A wire network of eight cells at flux 1/6 per square

· · · · 1
2 3 4 4 5
6 7 8 · ·

Equal digits mark the unit squares of one cell, and thin wires follow the cells' outlines. With f = 1/6 flux quanta per square, bound the lowest eigenvalue λ of (−i d/ds − a)², where a is the vector potential along a wire and junctions are Kirchhoff. In a superconductor, λ sets the Little–Parks shift of Tc.

Bounds are rounded outwards (lower ones down, upper ones up). Percentages come from the printed bounds.

From the picture's lower left corner, the junctions are at A(1, 2), B(2, 2), C(4, 2), D(5, 2), E(0, 1), F(1, 1), G(2, 1), H(3, 1), I(4, 1), J(1, 0), K(2, 0). A ring of length P whose flux is δ from an integer costs at least (2πδ/P)². Share out each wire's kinetic energy among rings:

cells enclosed | wires | P | flux | level | share | share×level ≥
1 | CD CD′ | 4 | 1/6 | π²/144 | 1/2 | 0.0342
5 | CD CI DI | 4 | 1/6 | π²/144 | 1/6 | 0.0114
1, 5 | CD′ CI DI | 6 | 1/3 | π²/81 | 1/2 | 0.0609
2, 6 | AE AF EJ FJ | 6 | 1/3 | π²/81 | 1/6 | 0.0203
3, 4 | AB AF BC CI FG GH HI | 8 | 1/2 | π²/64 | 1/6 | 0.0257
4, 5 | BC BG CD DI GH HI | 8 | 1/2 | π²/64 | 1/3 | 0.0514
4, 8 | BC BG CI GK HI HK | 8 | 1/2 | π²/64 | 1/6 | 0.0257
2, 3, 7 | AB AE BG EF FJ GK JK | 8 | 1/2 | π²/64 | 1/3 | 0.0514
2, 6, 7 | AE AF EJ FG GK JK | 8 | 1/2 | π²/64 | 1/6 | 0.0257
3, 7, 8 | AB AF BG FJ GH HK JK | 8 | 1/2 | π²/64 | 1/6 | 0.0257
6, 7, 8 | EF EJ FG GH HK JK | 8 | 1/2 | π²/64 | 1/3 | 0.0514

No wire's shares may exceed 1 in all, and each wire collects share×level from every ring through it. The phase θ is for later.

wire | cells beside it | ℓ | θ = 2πf∫x dy | share used | cost per probability
AB | 3 | 1 | 0 | 2/3 | 0.0257 + 0.0514 + 0.0257 = 0.1028
AE | 2 | 2 | 0 | 2/3 | 0.0203 + 0.0514 + 0.0257 = 0.0974
AF | 2, 3 | 1 | −π/3 | 2/3 | 0.0203 + 0.0257 + 0.0257 + 0.0257 = 0.0974
BC | 4 | 2 | 0 | 2/3 | 0.0257 + 0.0514 + 0.0257 = 0.1028
BG | 3, 4 | 1 | −2π/3 | 1 | 0.0514 + 0.0257 + 0.0514 + 0.0257 = 0.1542
CD | 1, 5 | 1 | 0 | 1 | 0.0342 + 0.0114 + 0.0514 = 0.0970
CD′ | 1 | 3 | −π/3 | 1 | 0.0342 + 0.0609 = 0.0951
CI | 4, 5 | 1 | −4π/3 | 1 | 0.0114 + 0.0609 + 0.0257 + 0.0257 = 0.1237
DI | 5 | 2 | −5π/3 | 1 | 0.0114 + 0.0609 + 0.0514 = 0.1237
EF | 2, 6 | 1 | 0 | 2/3 | 0.0514 + 0.0514 = 0.1028
EJ | 6 | 2 | 0 | 2/3 | 0.0203 + 0.0257 + 0.0514 = 0.0974
FG | 3, 7 | 1 | 0 | 2/3 | 0.0257 + 0.0257 + 0.0514 = 0.1028
FJ | 6, 7 | 1 | −π/3 | 2/3 | 0.0203 + 0.0514 + 0.0257 = 0.0974
GH | 4, 8 | 1 | 0 | 1 | 0.0257 + 0.0514 + 0.0257 + 0.0514 = 0.1542
GK | 7, 8 | 1 | −2π/3 | 2/3 | 0.0257 + 0.0514 + 0.0257 = 0.1028
HI | 4 | 1 | 0 | 2/3 | 0.0257 + 0.0514 + 0.0257 = 0.1028
HK | 8 | 2 | −π | 2/3 | 0.0257 + 0.0257 + 0.0514 = 0.1028
JK | 7 | 1 | 0 | 1 | 0.0514 + 0.0257 + 0.0257 + 0.0514 = 0.1542

The cheapest wire bounds the whole, so λ ≥ 0.0951, set by CD′. From above, London's trial state has constant modulus. If its phase winds (0, 0, 0, 1, 0, 0, 0, 0) times around the cells, its loop currents 2πj obey Kirchhoff's equations, with lengths as resistances and winding − flux as the source:

4j₁ − j₅ = −1/6
4j₂ − j₃ − j₆ = −1/6
−j₂ + 4j₃ − j₄ − j₇ = −1/6
−j₃ + 6j₄ − j₅ − j₈ = 1 − 1/3
−j₁ − j₄ + 4j₅ = −1/6
−j₂ + 4j₆ − j₇ = −1/6
−j₃ − j₆ + 4j₇ − j₈ = −1/6
−j₄ − j₇ + 4j₈ = −1/6

Thus j ≈ (−0.0496, −0.0777, −0.0609, 0.0887, −0.0319, −0.0831, −0.0880, −0.0415), and Σj×(right side) ≈ 0.1313. Times 4π², over the total length 25, this gives λ ≤ 0.2074. The windings (0, 0, 0, 0, 0, 0, 0, 0) give the next-lowest value, 0.2352.

Solving on each wire gives an exact count. The levels below k² number Σ⌊kℓ/π⌋ plus the negative pivots of the Hermitian matrix with diagonal Σ cot kℓ and off-diagonals −Σexp(iθ)/sin kℓ.

Here every kℓ is below π, so only the pivots count.

k | pivots, A to K | count
0.4117 | 5.51, 4.37, 5.43, 1.72, 3.70, 5.28, 5.81, 4.43, 0.270, 2.55, 0.0081 | 0
0.4118 | 5.51, 4.37, 5.43, 1.72, 3.70, 5.28, 5.81, 4.43, 0.268, 2.54, −0.011 | 1

The count gives 0.169496 ≤ λ ≤ 0.169580. The rings reach 56% of that upper bound, and London's exceeds it by 22%.

The three methods at this and other fields:

flux f | rings' bound, best shares | λ | London's bound | windings
1/16 | 0.0179 | 0.0327 to 0.0328 | 0.0331 | (0, 0, 0, 0, 0, 0, 0, 0)
1/8 | 0.0609 | 0.123 to 0.124 | 0.133 | (0, 0, 0, 0, 0, 0, 0, 0)
1/6 | 0.0983 | 0.169496 to 0.169580 | 0.208 | (0, 0, 0, 1, 0, 0, 0, 0)
3/16 | 0.0978 | 0.189 to 0.190 | 0.228 | (0, 0, 0, 1, 0, 0, 0, 0)
1/4 | 0.140 | 0.254 to 0.255 | 0.334 | (0, 0, 0, 1, 0, 0, 0, 0)
3/8 | 0.0986 | 0.365 to 0.366 | 0.484 | (0, 1, 0, 1, 0, 0, 1, 0)
1/2 | 0.154 | 0.370 to 0.371 | 0.499 | (0, 1, 0, 1, 1, 0, 1, 0)